Onsager's lower bound for Ra⁹⁺

The radium ion Ra⁹⁺ has 79 electrons and a fixed nucleus, with H = Σᵢ(−½∇ᵢ² − 88/rᵢ) + W (continuum, nonrelativistic, atomic units), where W sums 1/rᵢⱼ over 3081 pairs. Bound its lowest energy E by replacing W with a one-electron potential.

Bounds are rounded outwards (lower ones down, upper ones up). Gaps and percentages come from the printed numbers.

The Hartree–Fock determinant [Xe] 4f¹⁴ 5d¹⁰ 6s ²S gives E ≤ −23076. Its repulsion, 8315, is a spherical Hartree energy of 8713 less X = 398 for exchange and self-interaction. Dropping W leaves hydrogenic shells with 2, 8, 18, 32 and 19 electrons, so E ≥ −88²(2/2 + 8/8 + 18/18 + 32/32 + 19/50) ≥ −33919.

Smear each electron into a unit cloud ∝ exp(−|x − xᵢ|²/s²). By Newton's theorem two clouds repel by at most 1/rᵢⱼ, and the 79 clouds minus any screening charge σ have positive Coulomb energy, a square that we drop. If σ is a sum of Gaussians with charges q and radii a,

W ≥ Σᵢu(rᵢ) − D,  u(r) = Σq erf(r/√(a² + s²))/r − 1/(√(2π)s),  D = ΣΣqq′/√(π(a² + a′²)).

The electrons are now independent, so E is at least the sum of the 79 lowest levels of −½∇² − 88/r + u, less D. One Gaussian, with q = 61.9, a = 0.21 and s = 0.058, makes u = 61.9 erf(r/√0.047464)/r − 1/(0.058√(2π)) and D = 61.9²/(0.21√(2π)) ≤ 7279.01. Sturm counts bound the levels from below, per electron: 1s² −3559.16, 2s² −665.98, 2p⁶ −662.73, 3s² −168.64, 3p⁶ −162.96, 3d¹⁰ −150.74, 4s² −56.61, 4p⁶ −52.63, 4d¹⁰ −44.17, 5s² −32.41, 5p⁶ −30.78, 4f¹⁴ −30.77, 5d¹⁰ −27.51, 6s −22.53, so E ≥ −17097.71 − 7279.01 ≥ −24377.

Mean radii run from 0.017 to 1.7, so let each electron take, at each r, the allowed s that makes u largest. Each row refits the parameters (the first four rows start from the later ones), and its gap is measured from −23076.

Gaussians in σ | total charge | allowed widths | E ≥ | gap | gap/X | seconds
1 | 61.9 | 0.058 | −24377 | 1301 | 3.27 | 0.8
5 | 78.8 | 0.045 | −23887 | 811 | 2.04 | 0.5
4 | 78.9 | 0.027, 0.093 | −23608 | 532 | 1.34 | 0.8
5 | 78.9 | 0.02, 0.048, 0.12 | −23538 | 462 | 1.16 | 0.8
1 | 60 | all | −24139 | 1063 | 2.67 | 0.5
2 | 72.5 | all | −23539 | 463 | 1.16 | 0.5
3 | 76.9 | all | −23476 | 400 | 1.01 | 1
4 | 78.7 | all | −23463 | 387 | 0.972 | 2
5 | 78.8 | all | −23461 | 385 | 0.967 | 2

Of the first row's gap, more Gaussians alone remove 38%, free widths alone 18%, and both 70%.

With the single width 0.045, (q, a) = (0.8, 0.045), (5, 0.056), (15.4, 0.11), (33.3, 0.29), (24.3, 0.76) gives D ≤ 8248.26 and, per electron, the lower bounds 1s² −3481.69, 2s² −615.84, 2p⁶ −605.52, 3s² −157.82, 3p⁶ −149.55, 3d¹⁰ −130.78, 4s² −46.29, 4p⁶ −42.20, 4d¹⁰ −33.78, 4f¹⁴ −21.73, 5s² −18.95, 5p⁶ −17.42, 5d¹⁰ −14.66, 6s −12.95, so E ≥ −15638.69 − 8248.26 ≥ −23887.

The last row's (q, a) = (1.6, 0.016), (5.3, 0.045), (14.6, 0.11), (33.4, 0.29), (23.9, 0.75) gives D ≤ 8646.21 (the unrounded sum of self-energies near 63.8, 249, 773, 1535, 304 and cross terms near 200, 237, 208, 57.5, 735, 681, 190, 1774, 519, 1120). At a few radii, with one term for each Gaussian and the smeared electron's self-energy last, adding the terms as rounded:

r | best s | u(r) | screened charge 88 − ru
0.01 | 0.012 | 83 + 126 + 148 + 130 + 36 − 33 = 490 | 83.1
0.03 | 0.017 | 50 + 110 + 145 + 129 + 36 − 23 = 447 | 74.6
0.1 | 0.037 | 16.0 + 52.2 + 113.4 + 124.1 + 35.7 − 10.8 = 330.6 | 54.9
0.3 | 0.086 | 5.3 + 17.7 + 48.6 + 93.4 + 33.9 − 4.6 = 194.3 | 29.7
1 | 0.31 | 1.60 + 5.30 + 14.60 + 33.37 + 21.95 − 1.29 = 75.53 | 12.5
3 | 1.2 | 0.53 + 1.77 + 4.86 + 11.13 + 7.95 − 0.33 = 25.91 | 10.3

Its lowest levels, beside those of the bare nucleus:

subshell | electrons | −88²/2n² | level ≥ | running sum
1s | 2 | −3872 | −3397.33 | −6794.66
2s | 2 | −968 | −591.44 | −7977.54
2p | 6 | −968 | −573.18 | −11416.62
3s | 2 | −430 | −151.22 | −11719.06
3p | 6 | −430 | −142.01 | −12571.12
3d | 10 | −430 | −124.33 | −13814.42
4s | 2 | −242 | −40.88 | −13896.18
4p | 6 | −242 | −36.62 | −14115.90
4d | 10 | −242 | −28.54 | −14401.30
4f | 14 | −242 | −17.36 | −14644.34
5s | 2 | −155 | −12.23 | −14668.80
5p | 6 | −155 | −10.59 | −14732.34
5d | 10 | −155 | −7.70 | −14809.34
6s | 1 | −108 | −5.11 | −14814.45

So E ≥ −14814.45 − 8646.21 ≥ −23461, and the gap of 385 is 1.7% of the upper bound's size and 4.6% of the repulsion. Deleting each Gaussian in turn, without refitting, costs 63, 331, 1149, 2040 and 344.

Evaluating each step in the determinant splits the gap (uncertified):

source | first row | last row
smearing | 537 | 167
square: clouds about their mean | 299 | 214
square: that mean minus σ | 373 | 1
the rest: orbital relaxation, mesh and rounding | 92 | 3

The hole energy, u minus the potential of σ, stands in for exchange. Per electron:

orbital | ⟨r⟩ | s there | exchange | hole energy | ratio
1s | 0.017 | 0.013 | −31.0 | −47.3 | 1.5
2s | 0.072 | 0.029 | −12.9 | −22.4 | 1.7
2p | 0.061 | 0.026 | −12.8 | −24.8 | 1.9
3s | 0.18 | 0.057 | −6.60 | −12.0 | 1.8
3p | 0.17 | 0.054 | −6.47 | −12.6 | 1.9
3d | 0.15 | 0.049 | −6.32 | −13.3 | 2.1
4s | 0.39 | 0.11 | −3.56 | −6.44 | 1.8
4p | 0.39 | 0.11 | −3.40 | −6.50 | 1.9
4d | 0.39 | 0.11 | −3.13 | −6.46 | 2.1
4f | 0.38 | 0.11 | −2.68 | −6.25 | 2.3
5s | 0.82 | 0.25 | −1.51 | −2.92 | 1.9
5p | 0.86 | 0.26 | −1.36 | −2.79 | 2.1
5d | 0.96 | 0.30 | −1.04 | −2.46 | 2.4
6s | 1.7 | 0.62 | −0.418 | −1.18 | 2.8

Summed over the determinant's electrons, hole energies overshoot exchange by 33, 91, 117, 108, 26 and 0.76 in shells n = 1, 2, 3, 4, 5 and 6. The gap is 83 times the 6s orbital's binding energy, 4.66, far too coarse for ionization energies.